Electrons at fillings 1/5, 2/5 and 4/5 of graphene's N = 3 Landau level, above a metal gate

Spin-polarized electrons on the infinite plane are confined to graphene's N = 3 Landau level, with ν particles per flux quantum. Lengths are in magnetic lengths ℓ, and energies in e²/ℓ. A metal plane at distance 1.5 gives each charge an opposite image. The pair potential is v(r) = 1/r − 1/√(r² + 9), with transform v̂(k) = 2π(1 − exp(−3k))/k. The level's form factor is F = 1 − (5/4)x + (1/4)x² − (1/96)x³, with x = k². We bound ε, the least interaction energy per particle less the uniform mean field, in this projected model.

Bounds are rounded outwards: lower ones and their terms down, and upper ones (the trial states' energies) up. Gaps and percentages come from the printed numbers.

The guiding centres Rⱼ have a structure factor s = ⟨|Σⱼ exp(ik·Rⱼ)|²⟩/N ≥ 0, averaged over angles and without the mean density's peak. Write x = k² and [f] = ∫s f exp(−x/2) dx. A particle has on average aₘ = 2ν − 2(−1)ᵐ + [Lₘ] ≥ 0 partners of relative angular momentum m, with Laguerre's Lₘ(x). The statistics make aₘ = 0 for even m. Pairs of holes can't be negative in number either, so aₘ ≥ 8 − 4/ν for odd m. With U = (1 − (5/4)x + (1/4)x² − (1/96)x³)² v̂/(4π), ε = ε₀ + [U]/2, where ε₀ = −½∫U exp(−x/2) dx = −0.197749, rounded down. Since s ≥ 0, any W ≤ U has [W] ≤ [U]. A certificate is a W whose moment the constraints bound from below. Interval arithmetic proves each inequality for all x > 0.

Those are the pair constraints. For three-fermion operators O, ⟨O†O + OO†⟩ ≥ 0 gives matrix conditions on the same unknowns. T2 is for a pair with odd m and a hole with angular momentum j about it, up to some m + j. Its diagonal is aₘ/4 + [ψ] ≥ 1, where ψ = 2(i!/(i + l)!) xˡ Lᵢ⁽ˡ⁾(x)² exp(−x/2), i = min(m, j) and l = |m − j|. T1 is for three particles, up to some total angular momentum, and starts with 3a₁ + a₃ ≥ 16 − 16/(3ν).

ν = 1/5.
W = 0.0724L₀ + 0.0275L₂ + 0.0197L₃ + 0.0386L₄ + 0.0365L₅ + 0.0197L₆ + 0.0044L₇ = 0.2188 − 0.6x + 1.0711x²/2 − 1.0871x³/6 + 0.6706x⁴/24 − 0.2471x⁵/120 + 0.0505x⁶/720 − 0.0044x⁷/5040 ≤ U

x | 0.5 | 1.1 | 2 | 4.4 | 7 | 10.1 | 15
U | 0.1184 | 0.0034 | 0.1186 | 0.0713 | 0.1624 | 1.556 | 1.443
W | 0.0317 | 0.0034 | 0.0971 | 0.0711 | 0.1272 | 1.552 | 0.8538

So [W] = 0.1952 − 0.4376ν + 0.0197a₃ + 0.0365a₅ + 0.0044a₇, and ε ≥ −0.19775 + 0.05384 = −0.14391.

ν = 2/5. Use T2 for m = 1 and j = 1, with ψ = 2(1 − x)² exp(−x/2). The optimum with pair constraints alone violates it, with a₁/4 + [ψ] = 0.793.
W = 0.0369L₀ + 0.01035L₁ + 0.0151L₂ + 0.0224L₄ + 0.0254L₅ + 0.0139L₆ + 0.0019L₇ + 0.0414ψ = 0.12595 − 0.35385x + 0.6519x²/2 − 0.6881x³/6 + 0.4244x⁴/24 − 0.1487x⁵/120 + 0.0272x⁶/720 − 0.0019x⁷/5040 + 0.0414ψ ≤ U

x | 0.5 | 1 | 2 | 5.3 | 7 | 12.2
U | 0.1184 | 0.0001 | 0.1186 | 0.0051 | 0.1624 | 2.342
W | 0.0334 | −0.0002 | 0.0807 | 0.0048 | 0.1392 | 2.333

So [W] = 0.1427 − 0.2519ν + 0.0254a₅ + 0.0019a₇ + 0.0414(a₁/4 + [ψ] − 1), and ε ≥ −0.19775 + 0.02097 = −0.17678.

ν = 4/5. Use the first certificate again.

So [W] = 0.02692 + 0.0197(a₃ − 3) + 0.0365(a₅ − 3) + 0.0044(a₇ − 3), and ε ≥ −0.19775 + 0.01346 = −0.18429.

Upper bounds come from Hartree–Fock states. Uniform occupation gives νε₀, and each density wave adds its direct energy less its exchange. Two crystals that converged poorly are left out.

State | ν = 1/5 | ν = 2/5 | ν = 4/5
uniform occupation | −0.0395 | −0.0790 | −0.1581
stripes | −0.1075 (period 6.4) | −0.1438 (period 6.6) | −0.1751 (period 6.4)
triangular Wigner crystal | −0.1095 | −0.1105 | −0.1757 (of holes)
triangular crystal of 2-particle bubbles | −0.1201 | −0.1304 | −0.1783 (of holes)
triangular crystal of 3-particle bubbles | −0.0857 | −0.1459 | −0.1697 (of holes)
triangular crystal of 4-particle bubbles | – | −0.1410 | –
triangular crystal of 5-particle bubbles | – | −0.1275 | –

Optimized lower bounds follow, first from the pair constraints up to a given m, and last with one group of them left out.

Constraints | ν = 1/5 | ν = 2/5 | ν = 4/5 | Time
s ≥ 0 alone | −0.1978 | −0.1978 | −0.1978 | –
m ≤ 1 | −0.1978 | −0.1978 | −0.1978 | 0.08 s
m ≤ 3 | −0.1978 | −0.1978 | −0.1978 | 0.07 s
m ≤ 5 | −0.1797 | −0.1917 | −0.1933 | 0.03 s
m ≤ 7 | −0.1438 | −0.1797 | −0.1843 | 0.06 s
m ≤ 11 | −0.1412 | −0.1784 | −0.1836 | 0.05 s
m ≤ 15 | −0.1410 | −0.1782 | −0.1836 | 0.08 s
m ≤ 19 | −0.1409 | −0.1782 | −0.1836 | 0.08 s
pairs and T1 to 15 | −0.1409 | −0.1728 | −0.1836 | 0.2 s
pairs and T2 to 4 | −0.1409 | −0.1762 | −0.1836 | 0.1 s
pairs and T2 to 10 | −0.1403 | −0.1680 | −0.1834 | 0.5 s
pairs and T1 to 15 and T2 to 16 | −0.1396 | −0.1651 | −0.1832 | 0.9 s
m ≤ 19 without the statistics' zeros | −0.1410 | −0.1795 | −0.1836 | –
m ≤ 19 without aₘ ≥ 0 | −0.1961 | −0.1965 | −0.1836 | –
m ≤ 19 without hole pairs | – | – | −0.1974 | –

With gaps relative to the best trial state's gain over uniform occupation:
At ν = 1/5, −0.1396 ≤ ε ≤ −0.1201 (24%); T1 and T2 close 6.3% of the gap that pairs leave.
At ν = 2/5, −0.1651 ≤ ε ≤ −0.1459 (29%); T1 and T2 close 41% of the gap that pairs leave.
At ν = 4/5, −0.1832 ≤ ε ≤ −0.1783 (24%); T1 and T2 close 7.5% of the gap that pairs leave.

The first amplitudes at the relaxations' optima are uncertified, and 0 means under 0.0005.

m | 1 | 3 | 5 | 7
pseudopotential Vₘ | 0.134 | 0.117 | 0.107 | 0.0537
ν = 1/5: aₘ with pair constraints | 0.41 | 0 | 0 | 0
with T1 and T2 | 0.37 | 0 | 0 | 0
in the best trial state | 1.00 | 0.004 | 0.04 | 0.20
ν = 2/5: aₘ with pair constraints | 2.00 | 0.18 | 0 | 1.97
with T1 and T2 | 1.60 | 0.82 | 0.22 | 2.27
in the best trial state | 1.54 | 0.87 | 1.00 | 1.50
ν = 4/5: aₘ with pair constraints | 3.10 | 3.00 | 3.00 | 3.00
with T1 and T2 | 3.09 | 3.00 | 3.00 | 3.00
in the best trial state | 3.25 | 3.00 | 3.01 | 3.05